Cutting planes from counting electrons and coupling spins: 5 electrons in 6 orbitals of KB⁻ at 2.35 Å

KB⁻, with its nuclei 2.35 Å apart along z. We keep 5 electrons in 6 localized ROHF/def2-SVP orbitals of the quartet, and freeze the other 20. Filled in the mean field: 1 = σ(K–B). Half filled: 2 = s(K), 3 = px(B), 4 = py(B). Empty: 5 = px(K), 6 = σ*(K–B).

H = Σ h_pq E_pq + ½ Σ (pq|rs)(E_pq E_rs − δ_qr E_ps), where E_pq = a_p†a_q + b_p†b_q, and a and b annihilate up and down electrons. Our bounds are for this finite model, defined by these rounded integrals, with h_pq = h_qp, (pq|rs) = (qp|rs) = (rs|pq) and all others zero. All energies are in millihartree.
h11 = −1528, h22 = −470, h33 = −1228, h44 = −1228, h55 = −586, h66 = −658, h12 = 66, h16 = 167, h26 = −87, h35 = 161
(11|11) = 429, (11|22) = 117, (11|33) = 388, (11|44) = 388, (11|55) = 181, (11|66) = 216, (22|22) = 147, (22|33) = 117, (22|44) = 117, (22|55) = 144, (22|66) = 125, (33|33) = 380, (33|44) = 343, (33|55) = 181, (33|66) = 209, (44|44) = 380, (44|55) = 172, (44|66) = 209, (55|55) = 184, (55|66) = 157, (66|66) = 169
(12|12) = 3, (13|13) = 80, (14|14) = 80, (15|15) = 8, (16|16) = 23, (23|23) = 1, (24|24) = 1, (25|25) = 25, (26|26) = 14, (34|34) = 19, (35|35) = 23, (36|36) = 12, (45|45) = 2, (46|46) = 12, (56|56) = 16
(11|12) = −26, (11|16) = −66, (11|26) = 25, (11|35) = −67, (22|12) = 3, (22|16) = −2, (22|26) = −16, (22|35) = 4, (33|12) = −22, (33|16) = −52, (33|26) = 24, (33|35) = −60, (44|12) = −22, (44|16) = −52, (44|26) = 24, (44|35) = −53, (55|12) = −1, (55|16) = −9, (55|26) = 2, (55|35) = −1, (66|12) = −6, (66|16) = −13, (66|26) = 9, (66|35) = −13
(12|16) = 7, (12|26) = −3, (12|35) = 8, (13|15) = −21, (13|23) = −5, (13|25) = 11, (13|36) = −4, (13|56) = 20, (14|24) = −5, (14|46) = −4, (15|23) = 3, (15|25) = 1, (15|36) = 6, (15|56) = −2, (16|26) = −2, (16|35) = 20, (23|25) = 3, (23|36) = 3, (23|56) = 1, (24|46) = 3, (25|36) = 6, (25|56) = 9, (26|35) = −4, (34|45) = −4, (36|56) = 6

How far can a lower bound on the energy E of the lowest quartet be raised by linear inequalities that can be derived by hand, with no new matrix conditions? The variational 2-RDM (two-electron reduced density matrix) lower bound, or bootstrap, is a semidefinite program. Its unknowns are the one- and two-body moments (expectation values), and it minimizes ⟨H⟩ under conditions that the true state meets. The moments that it finds, the minimizer, need not be those of any state. They can be taken real, and averaged over spin rotations and the changes of orbitals' signs that leave H unchanged. For an open shell, averaging over rotations makes the program smaller but the bound weaker. We start with the sum rules ⟨N⟩ = 5, ⟨E_pq N⟩ = 5⟨E_pq⟩ and ⟨S²⟩ = 15/4, and with ⟨O†O⟩ ≥ 0 for every O that removes two electrons (the P condition), adds two (Q) or moves one (G). At each step we try several further conditions, and keep the cheapest that gains at least nine tenths as much as the best.

For orbital 1, say, n1 = E11, m1 = 2 − n1, q1 = n1 − 1, S1 is its spin, and z1, s1 and d1 project on zero, single and double occupation. A configuration lists the number of electrons in each orbital. The upper bound comes from a truncated configuration-interaction (CI) trial state, here CI in the configurations 211100, 200111, 110111, 210110, 102110, 012110, 111101, 011102, 201101, 120110, 121100 and 011120, at −3378.072. Its main configurations, with their weights rounded down, are 211100 98.7%, 200111 0.22%, 210110 0.20%, 110111 0.20%, 012110 0.14%, 102110 0.14%. We build several such states with the help of full CI, which is affordable here, and pick one with a small error. Full CI also guides the search, by showing how much is left to gain. Numbers are computed in floating point unless they are called proved. Proved bounds are rounded outwards. Unproved energies and gains can be off by 1 in their last digit, as we round them so that they add up. Working uses the printed numbers, an expectation value given without working uses the unrounded moments, and a 0 may be a small number rounded.

Step 1. P, Q and G give −3381.520, which leaves a gap of 3.448. We show a few of the moments, rounded, in units of 10⁻⁴. We mostly pick ones that differ a lot from the trial state's, or that a test below depends on.
moment | meaning | trial state | minimizer
m1 | holes in σ(K–B) | 98 | 250
n5 | electrons in px(K) | 100 | 244
z1 | σ(K–B) empty | 23 | 107
S1·S4 | spin correlation of σ(K–B) and py(B) | 10 | 58
S4·S5 | spin correlation of py(B) and px(K) | 24 | 61
E31E51 | electrons from σ(K–B) to px(B) and from σ(K–B) to px(K) | 389 | 719
E61E53 | electrons from σ(K–B) to σ*(K–B) and from px(B) to px(K) | −595 | −1033
Against the trial state, the minimizer changes the terms of H that move no electrons by +6.32. Among the others, it saves most on moving two electrons from σ(K–B) and px(B) to px(K) and σ*(K–B) (−1.79), then two electrons from σ(K–B) to px(B) and px(K) (−1.39), then a pair from σ(K–B) to px(B) (−1.26).

To find the numbered tests, we scan thousands of simple inequalities at the minimizer, and pick a few that it breaks, favouring short ones with a large estimated gain.

(1) An odd number of electrons in py(B) leaves a net spin. With Y = q4 and T = 2 S1 − S4, Y + 2Tz is odd, so its square is at least 1, and averaging over rotations gives 3Y² + 4T² ≥ 3.
⟨Y²⟩ = ⟨1 − s4⟩ = 10000 − 9989 = 11
⟨T²⟩ = ⟨3 s1 + ¾ s4 − 4 S1·S4⟩ = 3(37) + ¾(9989) − 4(58) ≈ 7371
⟨3Y² + 4T² − 3⟩ = 3(11) + 4(7371) − 30000 = −483, which is impossible. The trial state gives 468. Mixing in 483/951 ≈ 51% of the trial state would repair it, so alone it can close at most that much of the gap.

(2) While py(B) holds one electron, the other orbitals have spin 1 or 2, to make 3/2 in all. Then S4·S = ½(S² + S4² − (S − S4)²) is 5/4 or −¾. So S4·S ≤ (5/4) s4.
⟨S4·S⟩ = ⟨¾ s4 + S1·S4 + S2·S4 + S3·S4 + S4·S5 + S4·S6⟩ = ¾(9989) + 58 + 2491 + 2458 + 61 + 34 ≈ 12594
⟨(5/4) s4 − S4·S⟩ = (5/4)(9989) − 12594 ≈ −108, which is impossible. The trial state gives 2.3.

(3) The spin of py(B) can couple to σ(K–B) only while that holds one electron, and S1·S4 is −¾ in a singlet and ¼ in a triplet. So S1·S4 ≤ ¼ s1.
⟨¼ s1 − S1·S4⟩ = ¼(37) − 58 ≈ −49, which is impossible. The trial state gives 3.3.

A triangle inequality says that the probabilities of an occupation pattern on three spin orbitals and of its opposite have a nonnegative sum.
A condition's cost is its number of Lagrange multipliers: one for an equation or inequality, and r(r + 1)/2 for each spin block with r rows, which makes 2034 for P, Q and G. Its gain is the rise in the bound when we add it and solve again.
condition | cost | gain
(1) alone | 1 | 0.094
(2) alone | 1 | 0.349
(3) alone | 1 | 0.462
(1), (2) and (3) | 3 | 0.568
(2) for every choice of orbitals | 6 | 0.405
(1) for every choice of orbitals | 30 | 0.094
(3) for every choice of orbitals | 30 | 0.492
all triangle inequalities | 440 | 0.151
We keep (1), (2) and (3), and the gap falls to 2.880.

Step 2.
moment | meaning | trial state | minimizer
m1 | holes in σ(K–B) | 98 | 213
z1 | σ(K–B) empty | 23 | 84
m1q4 | holes in σ(K–B) times excess electrons in py(B) | 0 | 69
q2n5 | excess electrons in s(K) times electrons in px(K) | −33 | −110
E61E53 | electrons from σ(K–B) to σ*(K–B) and from px(B) to px(K) | −595 | −1014

(4) W = S1·S6 − 3 S1·S5 vanishes unless σ(K–B) has an unpaired electron. If only orbital 6 has one too, W ≥ −¾, and if only 5 has, W ≥ −¾. If both have, W is −½ in the quartet and ½ ± ½√13 in the doublets. So, rounding down, W ≥ −(11/8) s1.
⟨(11/8) s1 + S1·S6 − 3 S1·S5⟩ = (11/8)(45) + (−31) − 3(21) ≈ −32, which is impossible. The trial state gives 32. So alone it can close at most 32/64 ≈ 50% of the gap.

(5) X = q2 + n5, the electrons in s(K) and px(K) less 1, takes integer values, so X² ≥ X.
⟨X⟩ = ⟨q2 + n5⟩ = −41 + 215 = 174
⟨X²⟩ = ⟨1 + n5 − s2 + 2 d5 + 2 q2n5⟩ = 10000 + 215 − 9908 + 2(8) + 2(−110) = 103
⟨½X(X − 1)⟩ = ½(103) − ½(174) = −35.5, which is impossible. The trial state gives 10.9. So alone it can close at most 35.5/46.4 ≈ 77% of the gap.

(6) An orbital that is empty or doubly occupied acts as a spin ½ (Anderson's pseudospin), which adding a pair flips. W = ¼[(n1 − 1)(n4 − 1) + (E14² + E41²)] is a product of the pseudospins of σ(K–B) and py(B). It is ¼ or −¾ if neither is singly occupied, and otherwise 0. So W ≥ −¾(1 − s4).
⟨¾(1 − s4) + W⟩ = ⟨¾ + ¼ q4 − ¾ s4 − ¼ m1q4 + ½ E41²⟩ = 7500 + ¼(−24) − ¾(9975) − ¼(69) + ½(−30) = −19.5, which is impossible. The trial state gives 0.

condition | cost | gain
(4) alone | 1 | 0.026
(5) alone | 1 | 0.082
(6) alone | 1 | 0.084
(4), (5) and (6) | 3 | 0.149
(5) for every choice of orbitals | 15 | 0.135
(6) for every choice of orbitals | 30 | 0.085
(4) for every choice of orbitals | 120 | 0.026
all triangle inequalities | 440 | 0.143
We keep (4), (5) and (6), and the gap falls to 2.731.

Step 3.
moment | meaning | trial state | minimizer
m1 | holes in σ(K–B) | 98 | 196
m1n5 | holes in σ(K–B) times electrons in px(K) | 75 | 219
q2n6 | excess electrons in s(K) times electrons in σ*(K–B) | −28 | −108
q4n6 | excess electrons in py(B) times electrons in σ*(K–B) | 0 | 17
E61E53 | electrons from σ(K–B) to σ*(K–B) and from px(B) to px(K) | −595 | −1013

(7) W = ¼[(n4 − 1)(n6 − 1) + (E46² + E64²)] is a product of the pseudospins of py(B) and σ*(K–B). It is ¼ or −¾ if neither is singly occupied, and otherwise 0. So W ≤ ¼(1 − s4).
⟨¼(1 − s4) − W⟩ = ⟨¼ + ¼ q4 − ¼ s4 − ¼ q4n6 − ½ E64²⟩ = 2500 + ¼(−10) − ¼(9989) − ¼(17) − ½(1) = −4.5, which is impossible. The trial state gives 0.

(8) X = q2 + n6, the electrons in s(K) and σ*(K–B) less 1, takes integer values, so X² ≥ X.
⟨X⟩ = ⟨q2 + n6⟩ = −65 + 156 = 91
⟨X²⟩ = ⟨1 + n6 − s2 + 2 d6 + 2 q2n6⟩ = 10000 + 156 − 9920 + 2(20) + 2(−108) = 60
⟨½X(X − 1)⟩ = ½(60) − ½(91) = −15.5, which is impossible. The trial state gives 21.5. So alone it can close at most 15.5/37 ≈ 42% of the gap.

(9) An odd number of electrons in σ(K–B) and σ*(K–B) leaves a net spin. With Y = m1 − 2 q2 − 2 n5 − n6 + 1 and T = S1 + S6, Y + 2Tz is odd, so 3Y² + 4T² ≥ 3.
⟨Y²⟩ = ⟨5 + 3 m1 − 4 q2 − n6 + 2 z1 − 4 s2 + 8 d5 + 2 d6 − 4 m1q2 − 4 m1n5 − 2 m1n6 + 8 q2n5 + 4 q2n6 + 4 n5n6⟩ = 50000 + 3(196) − 4(−65) − 156 + 2(69) − 4(9920) + 8(13) + 2(20) − 4(−112) − 4(219) − 2(185) + 8(−86) + 4(−108) + 4(117) = 9844
⟨T²⟩ = ⟨¾ s1 + ¾ s6 + 2 S1·S6⟩ = ¾(57) + ¾(115) + 2(−29) = 71
⟨3Y² + 4T² − 3⟩ = 3(9844) + 4(71) − 30000 = −184, which is impossible. The trial state gives 388. So alone it can close at most 184/572 ≈ 32% of the gap.

condition | cost | gain
(7) alone | 1 | 0.008
(8) alone | 1 | 0.028
(9) alone | 1 | 0.016
(7), (8) and (9) | 3 | 0.033
(8) for every choice of orbitals | 15 | 0.037
(7) for every choice of orbitals | 30 | 0.009
all triangle inequalities | 440 | 0.032
We keep (8) for every choice of orbitals, and the gap falls to 2.694.

In one more step we solve with 4 conditions, but the one that we would keep narrows the gap by under 1%. We stop without it.

Erdahl's T1 condition is ⟨O†O + OO†⟩ ≥ 0 for any sum O of products of three annihilators. The three-body terms cancel. T2 is like T1, but for products of a creator followed by two annihilators. T2′ extends T2 by letting each of its two squares add its own single annihilators, on any of the same orbitals, to O.
These three additions cost 21, and close 22% of the gap. Leaving out each addition in turn would lose 0.596, 0.051 and 0.037. For comparison, P, Q and G would leave 1.490 with all of T1 at a cost of 2695, or 0.349 with all of T2′ at a cost of 30201. On top of all of T2′, our inequalities would add next to nothing.

For the member of the multiplet with Sz = S, which S₊ annihilates, instead of the average over rotations, P, Q and G alone would cost 5772 and leave an energy gap of 0.227.

For the conditions that we kept, the Lagrange multipliers write H as a constant plus terms with nonnegative expectation values (a sum-of-squares certificate, too long to print). Rounding them and the trial state, checking in exact arithmetic and rounding the result outwards proves −3380.767 ≤ E ≤ −3378.071.
Evaluating the certificate in the trial state shows where the remaining gap is, rounded so as to add up: 0.492 in P, 0.472 in Q, 1.532 in G, 0.055 in (1), (2) and (3), 0.037 in (4), (5) and (6) and 0.106 in (8) for every choice of orbitals. Full CI gives −3378.282, so 0.210 of the gap is the trial state's own error.